How much frustration a ferromagnet on the J₁–J₂–J₃ honeycomb lattice survives, J = (J₁, −1, −0.5)

Spins 1/2 sit on the infinite J₁–J₂–J₃ honeycomb lattice. Its 2D cell has two sites (A1, A2), and A2(−1,0) is A2 shifted by (−1,0) cells. Each cell's twelve bonds form three symmetry classes:
class 1, J₁ > 0: A1–A2, A1–A2(−1,0), A1–A2(0,−1) (first neighbours, making a connected net)
class 2, J₂ = −1: A1–A1(1,0), A1–A1(0,1), A1–A1(1,−1), A2–A2(1,0), A2–A2(0,1), A2–A2(1,−1) (second neighbours, making separate nets)
class 3, J₃ = −0.5: A1–A2(1,−1), A1–A2(−1,1), A1–A2(−1,−1) (third neighbours, making separate nets)
H = Σ J Sᵢ·Sⱼ counts each bond once, with ħ = 1. Bound J₁*, the largest J₁ at which the fully polarized state is a ground state.

Bounds are rounded outwards (lower ones down, upper ones up). Gaps and percentages come from the printed bounds.

Let p₁, p₂, p₃ average the singlet projector Π = 1/4 − S·S by class. A cell's energy exceeds the polarized state's by −3J₁p₁ + 6p₂ + 1.5 p₃. Three spins obey aΠ₁₂ + bΠ₂₃ ≥ Π₁₃/(1/a + 1/b) for a, b > 0, like conductances in series. The path A1–A2(1,−1)–A2 spans a class-1 bond. Sharing each ferromagnetic coupling among that path's symmetry copies gives 2 to its one class-2 bond and 1/2 to its one class-3 bond. So J₁* ≥ 1/(1/2 + 2) = 2/5.

To test a magnon, tilt the spins by small angles proportional to u = 0, 1 on A1, A2 in every cell. A bond's Π is then proportional to (Δu)², and by class Σ(Δu)² is 3 × 1² = 3, 0 and 3 × 1² = 3. So J₁* ≤ (0.5 × 3)/3 = 1/2 = 0.5.

Each of these optimized states lies below the polarized one for J₁ over its entry, by interval arithmetic.
state | J₁* ≤
two unentangled spins, repeated by (1,0) (0,1), with p₁ = 0.50 | 0.501
one 16-site cluster, repeated by (3,−2) (1,2), with p₁ = 0.54 | 0.476
one 16-site cluster joined by three 4-site gates, repeated by (3,−2) (1,2), with p₁ = 0.56 | 0.467
A search for compact bound states of two, three or four magnons found none that beats one magnon.

Spread the coefficients of −3J₁p₁ + 6p₂ + 1.5 p₃ over a cluster to make an operator W, perhaps with added terms whose weights cancel over equivalent places. If W ≥ 0, then summing its symmetry copies shows that no state lies below the polarized one, so J₁* ≥ J₁. Here are six of 50 clusters tried with tuned weights, each the best trade-off of bound and simplicity in its size range, except IV, picked as a weaker contrast:
I, A1 with four of its twelve neighbours: A1, A2(−1,0), A2(0,−1), A1(−1,0), A1(0,−1)
II, A1 with seven of its twelve neighbours: A1, A2, A2(−1,0), A2(0,−1), A1(−1,0), A1(0,−1), A1(1,−1), A1(−1,1)
III, A1 with nine of its twelve neighbours: A1, A2, A2(−1,0), A2(0,−1), A1(1,0), A1(−1,0), A1(0,1), A1(0,−1), A1(1,−1), A1(−1,1)
IV, a 6-site simplex with six of its 18 neighbours: A1, A2, A1(1,0), A2(0,−1), A1(1,−1), A2(1,−1), A1(0,1), A1(0,−1), A2(1,0), A2(−1,0), A1(2,−1), A2(1,−2)
V, A1 with its twelve neighbours: A1, A2, A2(−1,0), A2(0,−1), A2(1,−1), A2(−1,1), A2(−1,−1), A1(1,0), A1(−1,0), A1(0,1), A1(0,−1), A1(1,−1), A1(−1,1)
VI, a square with ten of its 24 neighbours: A1, A1(1,0), A2(0,1), A2(−1,1), A2, A1(0,1), A2(1,0), A2(−1,0), A1(1,1), A1(−1,1), A2(0,−1), A1(0,2), A2(1,−1), A1(−1,2)
The table has the best J₁ at which a search by Newton's method certified each, to 0.001, with the number of free weights in brackets.
cluster | sites | equal weights | tuned weights | added pair terms | added four-site terms | gap relative to 0.467 | seconds
I | 5 | 0.421 | 0.429 (3) | none free | 0.432 (4) | 7.5% | 0.2
II | 8 | 0.397 | 0.441 (9) | 0.441 (10) | 0.445 (43) | 4.7% | 0.8
III | 10 | 0.425 | 0.452 (4) | none free | 0.455 (17) | 2.6% | 4
IV | 12 | 0.412 | 0.446 (3) | none free | not run | 4.5% | 0.9
V | 13 | 0.442 | 0.456 (7) | 0.456 (10) | not run | 2.4% | 7
VI | 14 | 0.437 | 0.455 (12) | 0.456 (19) | not run | 2.4% | 32

At J₁ = 0.45, number the sites of III from 1 to 10 and share out these weights evenly:
Π, class 1, total −1.35: −0.25 over 1–2, 1–3, 1–4; −1.1 over 2–5, 2–7, 3–6, 3–10, 4–8, 4–9
Π, class 2, total 6: 1.1 over 1–5, 1–6, 1–7, 1–8, 1–9, 1–10; 5 over 2–3, 2–4, 3–4; −0.2 over 5–7, 6–10, 8–9; 0.1 over 5–9, 6–8, 7–10
Π, class 3, total 1.5: 1.5 over 2–9, 2–10, 3–7, 3–8, 4–5, 4–6
Interval Cholesky factorization proves W ≥ 0.00079 outside the polarized multiplet, where it vanishes, so J₁* ≥ 0.45. The table's 0.452 comes from a separate certificate at that J₁, with the weights tuned to seven decimals.

The best lower bound is the table's entry for V with tuned weights, whose certificate isn't printed. So 0.456 ≤ J₁* ≤ 0.467. Cluster V closes 84% of the distance from 0.4 to 0.467. The softest single magnon found would put the threshold at 0.500, which the state of one 16-site cluster joined by three 4-site gates proves too high by at least 0.033.